Cutting a 13-site piece of the square lattice into fragments: lower bounds in the Hubbard model

The sites, with one orbital each, lie on a square grid:

 1   2       3   4
 5   6   7   8
     9      10
    11  12  13

The 14 nearest-neighbour bonds are 1–2, 3–4, 5–6–7–8, 11–12–13, 1–5, 2–6, 3–8, 6–9, 8–10, 9–11 and 10–13. The Hamiltonian is H = −Σ tᵢⱼhᵢⱼ + U Σ nᵢ↑nᵢ↓, where hᵢⱼ = Σσ (c†ᵢσ cⱼσ + h.c.) hops along a bond. The hopping tᵢⱼ is 2 on 10–13, and 1 on the other bonds, with U = 12.

We bound E₀, the lowest energy of this finite lattice model with 13 electrons, using interacting pieces of at most six sites.

Bounds are rounded outwards (lower ones down, upper ones up, after a tiny safety margin that can shift even round values). Gaps and percentages come from the printed numbers.

From above, the best determinant found gives −2.799 and a matrix-product state of bond dimension 200 gives E₀ ≤ −3.857, with a hopping energy of −7.34. For a lower bound, put xᵢ = nᵢ − 1 and qᵢ = xᵢ²/2. Since Σxᵢ = 0, the on-site terms equal 12Σqᵢ. If H is cut into pieces, E₀ is at least the sum of their lowest eigenvalues, each taken over all electron numbers N and spins S (Anderson's bound).

Start with the bonds. Each term is shared equally among those of the 14 pieces that contain it. Like pieces share a row.

piece | how many | N, S | energy ≥
−h₁₂ + 6(q₁ + q₂) | 5 | 2, 0 | −0.6056
−h₂₆ + 6q₂ + 3q₆ | 4 | 2, 0 | −0.7604
−h₃₄ + 6q₃ + 12q₄ | 1 | 2, 0 | −0.4245
−h₃₈ + 6q₃ + 4q₈ | 3 | 2, 0 | −0.7016
−2h₁₀,₁₃ + 6(q₁₀ + q₁₃) | 1 | 2, 0 | −2.0001

So E₀ ≥ −5×0.6056 − 4×0.7604 − 0.4245 − 3×0.7016 − 2.0001 = −10.5990. The pieces' ground states disagree: ⟨q₁₃⟩ is 0.042 in {12, 13} but 0.100 in {10, 13} (the symmetry-averaged trial state has 0.045). Moving a little of a term to the piece where it contributes the higher energy raises the sum.

The next table tunes the shares, then adds a free-electron piece that spans the whole graph (its minimum is −Σ|one-electron levels|), and then lets overlapping pieces trade terms Sᵢ·Sⱼ, xᵢxⱼ and longer hops that cancel in the sum. A piece that lies inside a larger one is dropped. A linking piece is a bond that those rings miss, with its neighbours if that makes at most six.

pieces | how many | sites in each | equal | tuned | free piece | trades | gap/hopping energy | seconds
bonds | 14 | 2 | −10.599 | −10.214 | −9.827 | −9.827 | 81% | 1.1
stars (a site and its neighbours) | 12 | 3–5 | −6.168 | −4.592 | −4.592 | −4.433 | 7.8% | 3.7
connected triples | 19 | 3 | −6.843 | −5.120 | −5.120 | −5.037 | 16% | 4.0
squares with linking pieces | 10 | 4–6 | −5.644 | −4.187 | −4.187 | −4.053 | 2.7% | 17
connected sets of four | 26 | 4 | −6.427 | −4.441 | −4.441 | −4.272 | 5.7% | 17
bonds with all their neighbours | 10 | 4–6 | −5.557 | −4.127 | −4.127 | −4.034 | 2.4% | 22

For the bonds with all their neighbours, the three steps remove 84%, 0% and 5% of the equal shares' gap.

Here is a whole certificate on the bonds with all their neighbours, with the shares from the column “tuned” rounded. A piece's slack is its mean in the trial state less its bound.

piece | copies | N, S | energy ≥ | slack
−(h₁₂ + h₁₅) − 0.94(h₂₆ + h₅₆) − 0.5h₆₇ − 0.54h₆₉ + 12q₁ + 11.87(q₂ + q₅) + 10.52q₆ − 0.07q₇ + 1.27q₉ | 1 | 6, 1 | −1.090 | 0.044
−0.06(h₂₆ + h₅₆) − 0.22h₆₇ − 0.07h₆₉ − 0.16h₇₈ + 0.12(q₂ + q₅) + 1.41q₆ + 3.97q₇ + 0.02q₈ + 0.17q₉ | 1 | 6, 1 | −0.131 | 0.021
−0.01(h₆₉ + h₉,₁₁) + 0.01(q₂ + q₅ + q₇) + 0.07q₆ + 0.14q₉ | 1 | 6, several spins | −0.008 | 0.005
−h₃₄ − 0.75h₃₈ − 0.24h₇₈ − 0.19h₈,₁₀ + 11.77q₃ + 12q₄ + 0.58q₇ + 5.15q₈ − 0.02q₁₀ | 1 | 4, 0 or 6, 0 | −0.540 | 0.023
−0.14h₃₈ − 0.28h₆₇ − 0.45h₇₈ − 0.12h₈,₁₀ + 0.24q₃ + 0.1q₆ + 7.1q₇ + 3.46q₈ − 0.01q₁₀ | 1 | 5, 1/2 | −0.231 | 0.035
−0.11h₃₈ − 0.15h₇₈ − 0.31h₈,₁₀ − 0.3h₁₀,₁₃ − 0.01q₃ + 0.41q₇ + 3.42q₈ + 3.34q₁₀ + 0.22q₁₃ | 1 | 4, 0 or 6, 0 | −0.290 | 0.023
−0.38h₆₉ − 0.77h₉,₁₁ − 0.4h₁₁,₁₂ − 0.1q₆ + 10.15q₉ + 7.69q₁₁ + 0.81q₁₂ | 1 | 3, 1/2 or 5, 1/2 | −0.396 | 0.048
−0.38h₈,₁₀ − 1.3h₁₀,₁₃ − 0.42h₁₂,₁₃ − 0.05q₈ + 8.17q₁₀ + 0.96q₁₂ + 7.64q₁₃ | 1 | 3, 1/2 or 5, 1/2 | −0.891 | 0.035
−0.22h₉,₁₁ − 0.4h₁₁,₁₂ − 0.14h₁₂,₁₃ + 0.27q₉ + 4.39q₁₁ + 4.52q₁₂ − 0.03q₁₃ | 1 | 3, 1/2 or 5, 1/2 | −0.196 | 0.022
−0.4h₁₀,₁₃ − 0.2h₁₁,₁₂ − 0.44h₁₂,₁₃ + 0.52q₁₀ − 0.08q₁₁ + 5.71q₁₂ + 4.17q₁₃ | 1 | 4, 0 | −0.366 | 0.028

So E₀ ≥ −1.090 − 0.131 − 0.008 − 0.540 − 0.231 − 0.290 − 0.396 − 0.891 − 0.196 − 0.366 = −4.139. The slacks add up to 0.284, which is this certificate's gap up to rounding, and 17% of that lies in the piece on {6, 9, 11, 12}. The best entry in the table of all the cuts gives −4.034 ≤ E₀ ≤ −3.857.